Ground state of 6 logarithmic charges on the interval (−2, 3) beside 3 fixed charges

6 classical unit charges move on the interval (−2, 3), with the pair energy −ln|x − x′|. Each also has the energy U(x) = −(1/2) ln|x + 2| − ln|x| − 5 ln|x − 3|, from a charge 1/2 fixed at −2, a charge 1 fixed at 0 and a charge 5 fixed at 3. Find the lowest energy E₀, and how many charges lie on each side of 0.

Bounds, including the cost of any other n, are rounded outwards (lower ones down, upper ones up). Gaps come from the printed bounds.

With the order fixed, and the number n of charges left of 0, every term is convex, so the energy lies above its tangent plane and a stationary point is that sector's minimum. Following Stieltjes, let y = Π(x − x_i). The force on x_i from the other mobile charges is y″/(2y′), and must equal U′ = −(1/2)/(x + 2) − 1/x − 5/(x − 3). So (x³ − x² − 6x)y″ + (13x² + 15x − 12)y′ vanishes at all 6 zeros of y, and is a multiple of y. The leading power fixes the factor as 108x + λ, with λ still free.

Moving 108xy to the left leaves a tridiagonal eigenvalue problem for λ:
1 ↦ −108x
x ↦ −95x² + 15x − 12
x² ↦ −80x³ + 28x² − 36x
x³ ↦ −63x⁴ + 39x³ − 72x²
x⁴ ↦ −44x⁵ + 48x⁴ − 120x³
x⁵ ↦ −23x⁶ + 55x⁵ − 180x⁴
x⁶ ↦ 60x⁶ − 252x⁵
The leading minors of λ minus this matrix, by the three-term recursion, are
λ
λ² − 15λ − 1296
λ³ − 43λ² − 4296λ + 36288
λ⁴ − 82λ³ − 8379λ² + 290232λ + 6049728
λ⁵ − 130λ⁴ − 12003λ³ + 1017504λ² + 24596352λ − 564724224
λ⁶ − 185λ⁵ − 12773λ⁴ + 2327109λ³ + 34995312λ² − 4216161024λ − 16854013440
λ⁷ − 245λ⁶ − 7469λ⁵ + 3846969λ⁴ − 35061840λ³ − 12213332928λ² + 93555191808λ + 4284382408704

The last has 7 real roots. Each gives a y with a different n, as isolating its zeros in interval arithmetic shows, so every sector is covered. Σx and E use the unrounded zeros.
λ | Σx | zeros | n | E, at least
−104.183 | −7.138 | −1.957, −1.778, −1.473, −1.074, −0.631, −0.227 | 6 | −34.7041
−56.469 | −5.064 | −1.95, −1.74, −1.382, −0.911, −0.391, 1.31 | 5 | −38.6039
−16.152 | −3.311 | −1.942, −1.697, −1.273, −0.697, 0.751, 1.546 | 4 | −39.762941
24.506 | −1.543 | −1.93, −1.633, −1.099, 0.398, 1.015, 1.706 | 3 | −38.5028
72.82 | 0.557 | −1.908, −1.504, 0.227, 0.67, 1.228, 1.845 | 2 | −34.5517
129.736 | 3.032 | −1.854, 0.146, 0.461, 0.899, 1.412, 1.968 | 1 | −27.3359
194.742 | 5.858 | 0.103, 0.335, 0.675, 1.098, 1.572, 2.076 | 0 | −16.1190
Each sector attains its E, so −39.762941 ≤ E₀ ≤ −39.762940, with n = 4. Any other n costs at least 1.1 more. For n = 4, y ≈ x⁶ + 3.311x⁵ − 0.3731x⁴ − 9.840x³ − 6.224x² + 4.565x + 3.391.

Cluster bounds, for comparison. Averaging over all subsets of m charges, E is 30/(m(m − 1)) times the mean energy of a subset in the weaker field tU, with t = (m − 1)/5. The same equation gives a subset's minimum. The last column is the gap per pair, relative to the unit coupling.
m | t | best positions | minimum | factor | lower bound | gap
2 | 1/5 | −1.846, 1.148 | −3.36884 | 15 | −50.533 | 72%
3 | 2/5 | −1.903, −1.017, 1.247 | −9.04484 | 5 | −45.225 | 36%
4 | 3/5 | −1.928, −1.46, −0.655, 1.285 | −16.87071 | 5/2 | −42.177 | 16%
5 | 4/5 | −1.929, −1.569, −0.925, 0.659, 1.551 | −27.11784 | 3/2 | −40.677 | 6.1%